A quantum dot of 24 unit cubes in four layers

Layer 1:
· · · · A ·
· · · · B ·
· C D · · ·
· · · · · ·
· · · · · ·

Layer 2:
· · · · · ·
· · E F G ·
H I J K L M
· · N O P ·
· · · Q · ·

Layer 3:
· · · · · ·
· · · R · ·
S · T · · ·
· · · U V ·
· · · · · ·

Layer 4:
· · · · · ·
· · · · · ·
· · · · · ·
· · · W X ·
· · · · · ·

Layers are stacked along z, with x to the right and y up the page. Bound the lowest eigenvalue λ of the continuum −∇² in the union of A to X, with ψ = 0 on its surface. Then bound the probabilities of some well-occupied cubes.

Bounds, including those on probabilities, are rounded outwards (lower ones down, upper ones up). Gaps and the probabilities' ranges come from the printed bounds.

Enlarging the dot lowers λ, so the enclosing 6×5×4 box gives λ ≥ π²(1/36 + 1/25 + 1/16) ≥ 1.285. The ball of the same volume 24, with a radius just under 1.7895, lies lower too (Faber–Krahn), so λ ≥ π²/1.7895² ≥ 3.082. Along a wall-to-wall chord of length ℓ, the kinetic energy is at least π²/ℓ² per unit probability. Summed over the axis-parallel chords through a point, 1/ℓ² is 1/36 + 1/9 + 1/9 = 1/4 in J; 1/16 + 1/9 + 1/9 = 41/144 in O; 1/9 + 1/9 + 1/9 = 1/3 in P; 1/16 + 1/9 + 1/4 = 61/144 in F; 1/9 + 1/9 + 1/4 = 17/36 in G; 1/36 + 1/16 + 1 = 157/144 in K; and no less in A, B, C, D, E, H, I, L, M, N, Q, R, S, T, U, V, W and X. So λ ≥ π²/4 ≥ 2.467.

A plane section, which costs at least its own lowest level (certified separately), can replace two of the chords. Each cube then pays for its section and for the chord normal to it.

normal | sections and their lower bounds | a cheapest cube | λ ≥
x | DEJNT 6.55; FKOQRUW 7.90; ABGLPVX 8.42; CI, HS 12.33; M 19.73 | J: 6.55 + π²/36 | 6.82
y | NOPUVWX 3.47; CDHIJKLMST 4.13; BEFGR 7.68; A, Q 19.73 | O: 3.47 + π²/16 | 4.08
z | EFGHIJKLMNOPQ 1.95; AB, CD, UV, WX 12.33; R, S, T 19.73 | J: 1.95 + π²/9 | 3.04

The inscribed 3×3×1 box EFGJKLNOP gives λ ≤ 11π²/9 ≤ 12.07. A better trial state mixes the normalized ground states of four boxes, each extended by zero: u₁ on EFGJKLNOP (3×3×1, level 12.07), u₂ on OPUVWX (2×1×3, level 13.44), u₃ on CDIJ (2×1×2, level 14.81) and u₄ on DJT (1×1×3, level 20.84). Where they overlap, (∫uᵢuⱼ, ∫∇uᵢ·∇uⱼ) is (0.103, 0.342) for u₁u₂; (0.0801, 0.00615) for u₁u₃; (0.183, 0.605) for u₁u₄; (0.486, 6.54) for u₃u₄. These are rounded to the safe side, and ψ = 10u₁ + 4u₂ + 2u₃ + u₄ has ∫ψ² ≥ 138.048 and ∫|∇ψ|² ≤ 1567.986, so λ ≤ 11.36.

Hersch's method gives each shared face its own number p, and adds p∫ψ² over that face to the energy on one side and −p∫ψ² on the other, which changes nothing in total. Each cube then separates into intervals with these Robin coefficients at their ends (∞ at walls), and λ is at least the lowest cube's level. The table gives each interval's two coefficients and its ground state, with rounded constants and coordinates measured within the cube, and adds up the exact levels, each rounded down.

cube | x ends: ground state | y | z | level ≥
A | (∞, ∞): sin(πx) | (−3.3, ∞): sinh(3.29(1−y)) | (∞, ∞): sin(πz) | 9.86 − 10.83 + 9.86 = 8.89
B | (∞, ∞): sin(πx) | (∞, 3.3): sin(2.49y) | (∞, −2.7): sinh(2.67z) | 9.86 + 6.22 − 7.16 = 8.92
C | (∞, −1.3): sinh(0.978x) | (∞, ∞): sin(πy) | (∞, −1): z | −0.96 + 9.86 = 8.90
D | (1.3, ∞): sin(2.12(1−x)) | (∞, ∞): sin(πy) | (∞, −2.4): sinh(2.36z) | 4.49 + 9.86 − 5.56 = 8.79
E | (∞, 0.1): sin(1.63x) | (−2, ∞): sinh(1.92(1−y)) | (∞, ∞): sin(πz) | 2.66 − 3.67 + 9.86 = 8.85
F | (−0.1, 0.9): cos(0.746x + 0.13) | (−0.2, ∞): sin(1.43(1−y)) | (∞, 3.3): sin(2.49z) | 0.55 + 2.05 + 6.22 = 8.82
G | (−0.9, ∞): sin(0.542(1−x)) | (0.1, ∞): sin(1.63(1−y)) | (2.7, ∞): sin(2.41(1−z)) | 0.29 + 2.66 + 5.81 = 8.76
H | (∞, −2.7): sinh(2.67x) | (∞, ∞): sin(πy) | (∞, 3.3): sin(2.49z) | −7.16 + 9.86 + 6.22 = 8.92
I | (2.7, −2.3): sinh(2.30x + 1.3) | (∞, ∞): sin(πy) | (1, ∞): sin(2.03(1−z)) | −5.28 + 9.86 + 4.11 = 8.69
J | (2.3, 0.9): sin(1.52x + 0.58) | (1.6, 2): cos(1.65y − 0.77) | (2.4, 3.3): sin(1.93(1−z) + 0.53) | 2.31 + 2.72 + 3.73 = 8.76
K | (−0.9, 0.7): cosh(0.941(1−x) + 0.96) | (−0.3, 0.2): cosh(0.407(1−y) + 0.54) | (∞, ∞): sin(πz) | −0.89 − 0.17 + 9.86 = 8.80
L | (−0.7, 3.3): sin(0.393(1−x) + 0.12) | (−0.9, −0.1): cosh(1.15(1−y) − 0.087) | (∞, ∞): sin(πz) | 0.15 − 1.32 + 9.86 = 8.69
M | (−3.3, ∞): sinh(3.29(1−x)) | (∞, ∞): sin(πy) | (∞, ∞): sin(πz) | −10.83 + 9.86 + 9.86 = 8.89
N | (∞, −0.7): sin(0.921x) | (∞, −1.6): sinh(1.43y) | (∞, ∞): sin(πz) | 0.84 − 2.04 + 9.86 = 8.66
O | (0.7, 0.9): cos(1.18x − 0.53) | (3.3, 0.3): sin(1.39y + 0.40) | (∞, 2.2): sin(2.33z) | 1.40 + 1.92 + 5.41 = 8.73
P | (−0.9, ∞): sin(0.542(1−x)) | (∞, 0.9): sin(1.99y) | (∞, 1.3): sin(2.12z) | 0.29 + 3.97 + 4.49 = 8.75
Q | (∞, ∞): sin(πx) | (∞, −3.3): sinh(3.29y) | (∞, ∞): sin(πz) | 9.86 − 10.83 + 9.86 = 8.89
R | (∞, ∞): sin(πx) | (∞, ∞): sin(πy) | (−3.3, ∞): sinh(3.29(1−z)) | 9.86 + 9.86 − 10.83 = 8.89
S | (∞, ∞): sin(πx) | (∞, ∞): sin(πy) | (−3.3, ∞): sinh(3.29(1−z)) | 9.86 + 9.86 − 10.83 = 8.89
T | (∞, ∞): sin(πx) | (∞, ∞): sin(πy) | (−3.3, ∞): sinh(3.29(1−z)) | 9.86 + 9.86 − 10.83 = 8.89
U | (∞, 0.8): sin(1.96x) | (∞, ∞): sin(πy) | (−2.2, 1.9): cosh(2.20(1−z) + 1.3) | 3.83 + 9.86 − 4.86 = 8.83
V | (−0.8, ∞): sin(0.759(1−x)) | (∞, ∞): sin(πy) | (−1.3, 2): sinh(1.25(1−z) + 0.73) | 0.57 + 9.86 − 1.57 = 8.86
W | (∞, −0.1): sin(1.50x) | (∞, ∞): sin(πy) | (−1.9, ∞): sinh(1.80(1−z)) | 2.26 + 9.86 − 3.24 = 8.88
X | (0.1, ∞): sin(1.63(1−x)) | (∞, ∞): sin(πy) | (−2, ∞): sinh(1.92(1−z)) | 2.66 + 9.86 − 3.67 = 8.85

Hence λ ≥ 8.66, set by N, which beats the planes' 6.82. Subdividing tightens this. Each row below uses the optimal p on its grid for the lower bound, and Rayleigh–Ritz with piecewise triquadratic functions for the upper one. Graded parts grow as 1:3:5 from both ends.

parts per side | numbers p | functions | lower | upper | gap/upper | time
1 | 30 | 61 | 8.78 | 10.31 | 15% | 20 ms
2 equal | 408 | 939 | 9.07 | 10.11 | 10% | 80 ms
4 equal | 3936 | 9751 | 9.48 | 9.99 | 5.1% | 0.9 s
4 graded | 3936 | 9751 | 9.62 | 9.96 | 3.4% | 1.0 s
6 graded | 14040 | 35651 | 9.76 | 9.94 | 1.8% | 8.6 s

Add a potential ±v where the ground state has probability P. As a trial state it gives λ(±v) ≤ λ ± vP, so with λ ≤ 9.94, Hersch's lower bounds on λ(+v) and λ(−v) confine P.

place | v | λ(+v) ≥ | λ(−v) ≥ | proved range of P | best trial state
J | 2 | 10.05 | 8.79 | 5.5% to 57.5% | 29.0%
K | 5 | 10.24 | 8.31 | 6.0% to 32.6% | 18.5%
O | 2 | 9.85 | 9.15 | at most 39.5% | 16.9%